The scattering parameter of the finite-range potential 1/r + 4r in two dimensions, |m| = 1, bounded by its Born series

In the continuum in two dimensions, H = −∇² + g v(r) (ħ = 1, mass ½), with v(r) = 1/r + 4r for r < 1 and v = 0 beyond. At zero energy and |m| = 1 the radial function R approaches r − a/r. How tightly do N Born terms confine a at g = 8 and g = −0.78, and what changes with |m| = 2?

Bounds are rounded outwards (lower ones down, upper ones up), as is the limit on the eigenvalues x, but coefficients in formulas go to the nearest. Percentages, except shares of μ, come from the printed numbers.

Expand R/r = Σ(−g)ⁿfₙ from the free solution f₀ = 1. Later orders are bounded and solve −fₙ₊₁″ − 3fₙ₊₁′/r = v fₙ with fₙ₊₁′(1) = −2fₙ₊₁(1). Then a = m₀g − m₁g² + m₂g³ − …, with mₙ = fₙ₊₁(1).

v f₀ = 1/r + 4r
f₁ = 7/6 − r/3 − 4r³/15
m₀ = 17/30 ≈ 0.5666667
v f₁ = 7/(6r) − 1/3 + 14r/3 − 8r²/5 − 16r⁴/15
f₂ = 89/90 − 7r/18 + r²/24 − 14r³/45 + r⁴/15 + r⁶/45
m₁ = 151/360 ≈ 0.4194444
v f₂ = 89/(90r) − 7/18 + 1439r/360 − 28r²/15 + 7r³/30 − 56r⁴/45 + 13r⁵/45 + 4r⁷/45
f₃ = 175837/226800 − 89r/270 + 7r²/144 − 1439r³/5400 + 7r⁴/90 − r⁵/150 + 7r⁶/270 − 13r⁷/2835 − 4r⁹/4455
m₂ = 14227/44550 ≈ 0.3193490
v f₃ = 175837/(226800r) − 89/270 + 714373r/226800 − 317r²/200 + 49r³/180 − 724r⁴/675 + 91r⁵/270 − 443r⁶/14175 + 14r⁷/135 − 40r⁸/2079 − 16r¹⁰/4455
f₄ = 2551927/4276800 − 175837r/680400 + 89r²/2160 − 714373r³/3402000 + 317r⁴/4800 − 7r⁵/900 + 181r⁶/8100 − 13r⁷/2430 + 443r⁸/1134000 − 14r⁹/13365 + r¹⁰/6237 + 2r¹²/93555
m₃ = 18281477/74844000 ≈ 0.2442611
m₄ ≈ 0.1869863, m₅ ≈ 0.1431646, m₆ ≈ 0.1096164

These are moments of a positive measure μ on the eigenvalues x of the Birman–Schwinger kernel K = √v (−∇²)⁻¹ √v, and a = ∫ g dμ/(1 + gx). Here Tr K = 7/6 ≈ 1.1667 and Tr K² = 37/60 ≈ 0.61667, which exceeds each x², so 0 < x < 1/1.27. For g > −1.27, Jensen's inequality for dμ shows that (17g/30)/(1 + 151g/204) is below a for repulsion and above it for attraction. For x dμ it gives a ≤ 17g/30 − (151g²/360)/(1 + 56908g/74745). For (1 − 1.27x)dμ, whose mean is (m₁ − 1.27m₂)/(m₀ − 1.27m₁) = 247184/605385, it gives a ≥ 0.0705626g/(1 + 247184g/605385) + 0.496104g/(1 + 100g/127). With m₀m₂ − m₁² = 107579/21384000, m₀m₃ − m₁m₂ ≈ 0.0044654 and m₁m₃ − m₂² ≈ 0.00047014, the two-point Gauss rule sharpens the first formula to (17g/30 + 0.0835380g²)/(1 + 0.887616g + 0.0934528g²). Decimals are shown rounded, while these formulas, the Born sums and the bounds use unrounded ones. The tables use such rules for N moments, fixing nodes at the ends of the range as needed (Radau, Lobatto), and gaps are relative to a as found by direct integration.

At g = 8 the series diverges, its radius being below m₀/m₁ ≈ 1.351:
N | Born sum | lower | upper | gap
1 | 4.533 | 0.621 | 4.54 | 557%
2 | −22.31 | 0.654 | 0.856 | 29%
3 | 141.2 | 0.676 | 0.748 | 10%
4 | −859.3 | 0.7015 | 0.734 | 4.6%
5 | 5268 | 0.7020 | 0.70473 | 0.39%
6 | −32260 | 0.703849 | 0.70456 | 0.10%
7 | 197600 | 0.703859 | 0.703913 | 0.0077%
Direct integration (uncertified) gives 0.703902, so the upper bound has 93% of the slack at N = 4. The hard sphere's a ≤ 1 beats the upper bound up to N = 1.

At g = −0.78 the sector has no bound state, since 0.78 < 1.27:
N | Born sum | lower | upper | gap
1 | −0.4420 | −1.146 | −0.44 | 66%
2 | −0.6972 | −1.104 | −1.045 | 5.5%
3 | −0.8487 | −1.084 | −1.0703 | 1.3%
4 | −0.9392 | −1.0758 | −1.073136 | 0.25%
5 | −0.9931 | −1.073250 | −1.0731810 | 0.0064%
Direct integration (uncertified) gives −1.0731830, so the four-term sum misses by 12% and the Gauss rule by 0.0044%.

With |m| = 2, R approaches r² − a/r², R/r² = Σ(−g)ⁿfₙ, f₀ = 1 and −fₙ₊₁″ − 5fₙ₊₁′/r = v fₙ with fₙ₊₁′(1) = −4fₙ₊₁(1):
v f₀ = 1/r + 4r
f₁ = 7/12 − r/5 − 4r³/21
m₀ = 27/140 ≈ 0.1928571
v f₁ = 7/(12r) − 1/5 + 7r/3 − 104r²/105 − 16r⁴/21
f₂ = 1117/5040 − 7r/60 + r²/60 − r³/9 + 13r⁴/420 + 4r⁶/315
m₁ = 13/240 ≈ 0.05416667
v f₂ = 1117/(5040r) − 7/60 + 569r/630 − 26r²/45 + 41r³/420 − 4r⁴/9 + 43r⁵/315 + 16r⁷/315
f₃ = 461201/6350400 − 1117r/25200 + 7r²/720 − 569r³/13230 + 13r⁴/720 − 41r⁵/18900 + r⁶/135 − 43r⁷/24255 − 16r⁹/36855
m₂ = 4873721/302702400 ≈ 0.01610070
v f₃ = 461201/(6350400r) − 1117/25200 + 119159r/396900 − 29147r²/132300 + 41r³/720 − 23047r⁴/132300 + 43r⁵/540 − 3802r⁶/363825 + 4r⁷/135 − 21356r⁸/2837835 − 64r¹⁰/36855
f₄ = 18919267/838252800 − 461201r/31752000 + 1117r²/302400 − 119159r³/8334900 + 29147r⁴/4233600 − 41r⁵/32400 + 23047r⁶/7938000 − 43r⁷/41580 + 1901r⁸/17463600 − 4r⁹/15795 + 5339r¹⁰/99324225 + r¹²/110565
m₃ ≈ 0.004849058
Now Tr K = 7/12 ≈ 0.58333 and Tr K² = 173/1680 ≈ 0.10298, so 0 < x < 1/3.1. For g > −3.1, 0.0529315g/(1 + 0.170586g) + 0.139926g/(1 + 10g/31) ≤ a ≤ 27g/140 − (13g²/240)/(1 + 0.297244g). At g = 8 that is 0.491 ≤ a ≤ 0.517, around the integrated 0.50267, a gap of 5.2% instead of 10%. The Gauss rule (27g/140 + 0.0169023g²)/(1 + 0.368506g + 0.0200149g²) gives a ≥ 0.50193. Numerically, the largest x is 1/3.304 instead of 1/1.306, and its share of μ 91% instead of 96%.